The binding threshold of a sum of exponentials

(a) A particle in three dimensions has H = −∇² + V with V = gP and P = −e^(−r) + e^(−2r) (ħ²/2m = 1). Enclose the coupling g* > 0 above which it has a negative level.
(b) As in (a), with P = −e^(−r) + (3/2)e^(−2r).

Bounds are rounded outwards (lower ones down, upper ones up). Gaps and percentages come from the rounded numbers as printed.

(a) A lowest bound state would be nodeless, and so lie among s states. On u = rψ, with u(0) = 0, H acts as −u″ + Vu. Put z = 1 − e^(−r) ∈ (0, 1), so that z′ = 1 − z and P = z² − z. For real W(r), integrating ‖u′ + Wu‖² by parts gives H = A†A + U, with A = d/dr + W and U = V + W′ − W² (it is enough to treat u that vanish near r = 0). As A†A ≥ 0, H ≥ inf U, and a number lies under U if the difference can be written with no negative term. If U ≥ 0 at some g, nothing binds there or at any smaller g.

At g = 1, W = 1 − 1/z has
  W′ = 1/z² − 1/z and W² = 1/z² − 2/z + 1
  zU = 1 − z − z² + z³ = (1 − z)²(1 + z) ≥ 0
so g* ≥ 1.

At g = 7/4, W = −3/(4z) − 1/4 + z has
  W′ = 3/(4z²) − 3/(4z) + 1 − z and W² = 9/(16z²) + 3/(8z) − 23/16 − z/2 + z²
  z²U = 3/16 − 9z/8 + 39z²/16 − 9z³/4 + 3z⁴/4 = (3/4)(1 − z)²(z − 1/2)² ≥ 0
so g* ≥ 7/4.

Take u = (1 + 21z/16)φ with φ = z e^(−r/16). Averaging over the normalized φ², ⟨zⁿ⁺¹⟩/⟨zⁿ⟩ = 8(n + 3)/(8n + 25), so ⟨1/z²⟩ = 153/128, ⟨1/z⟩ = 17/16, ⟨z⟩ = 24/25, ⟨z²⟩ = 256/275, ⟨z³⟩ = 2048/2255 and ⟨z⁴⟩ = 98304/110495. Then
  kinetic = ⟨1/z² + 25/(8z) − 761/256 − 17325z/2048 + 480249z²/65536⟩ = 153/128 + 425/128 − 761/256 − 2079/256 + 43659/6400 = 1559/6400
  potential/g = ⟨−z − 13z²/8 + 231z³/256 + 441z⁴/256⟩ = −24/25 − 416/275 + 168/205 + 3456/2255 = −272/2255
so it binds once g > (1559/6400)/(272/2255) = 703109/348160, and g* ≤ 703109/348160 < 2.020.

So 1.750 ≤ g* ≤ 2.020, a gap of 15% of g* itself. Numerically (uncertified) g* ≈ 1.8284. On the same scale the lower bounds 1.000 and 1.750 miss it by 45% and 4.3%, and the upper by 10%.

(b) Put z = 1 − e^(−r) ∈ (0, 1), so that z′ = 1 − z and P = 1/2 − 2z + 3z²/2.

At g = 1, W = 1 − 1/z has
  W′ = 1/z² − 1/z and W² = 1/z² − 2/z + 1
  zU = 1 − z/2 − 2z² + 3z³/2 = (1 − z)²(1 + 3z/2) ≥ 0
so g* ≥ 1.

At g = 11/6, W = −5/(6z) − 1/6 + z has
  W′ = 5/(6z²) − 5/(6z) + 1 − z and W² = 25/(36z²) + 5/(18z) − 59/36 − z/3 + z²
  z²U = 5/36 − 10z/9 + 32z²/9 − 13z³/3 + 7z⁴/4 = (1 − z)²[(5/4)(z − 1/3)² + z²/2] ≥ 0
so g* ≥ 11/6.

At g = 2, W = −1/z + 1/2 + z²/2 has
  W′ = 1/z² − 1/z + z − z² and W² = 1/z² − 1/z + 1/4 − z + z²/2 + z⁴/4
  U = 3/4 − 2z + 3z²/2 − z⁴/4 = (1 − z)(1 − z)²(3/4 + z/4) ≥ 0
so g* ≥ 2.

Take u = (1 + 7z/4)φ with φ = z e^(−r/16). Averaging over the normalized φ², ⟨zⁿ⁺¹⟩/⟨zⁿ⟩ = 8(n + 3)/(8n + 25), so ⟨1/z²⟩ = 153/128, ⟨1/z⟩ = 17/16, ⟨z⟩ = 24/25, ⟨z²⟩ = 256/275, ⟨z³⟩ = 2048/2255 and ⟨z⁴⟩ = 98304/110495. Then
  kinetic = ⟨1/z² + 39/(8z) − 327/256 − 9009z/512 + 53361z²/4096⟩ = 153/128 + 663/128 − 327/256 − 27027/1600 + 4851/400 = 2133/6400
  potential/g = ⟨1/2 − z/4 − 127z²/32 − 7z³/8 + 147z⁴/32⟩ = 1/2 − 6/25 − 1016/275 − 1792/2255 + 9216/2255 = −3209/22550
so it binds once g > (2133/6400)/(3209/22550) = 961983/410752, and g* ≤ 961983/410752 < 2.35.

So 2.00 ≤ g* ≤ 2.35, a gap of 17% of g* itself. Numerically (uncertified) g* ≈ 2.081. On the same scale the lower bounds 1.00, 1.83 and 2.00 miss it by 52%, 12% and 3.9%, and the upper by 13%.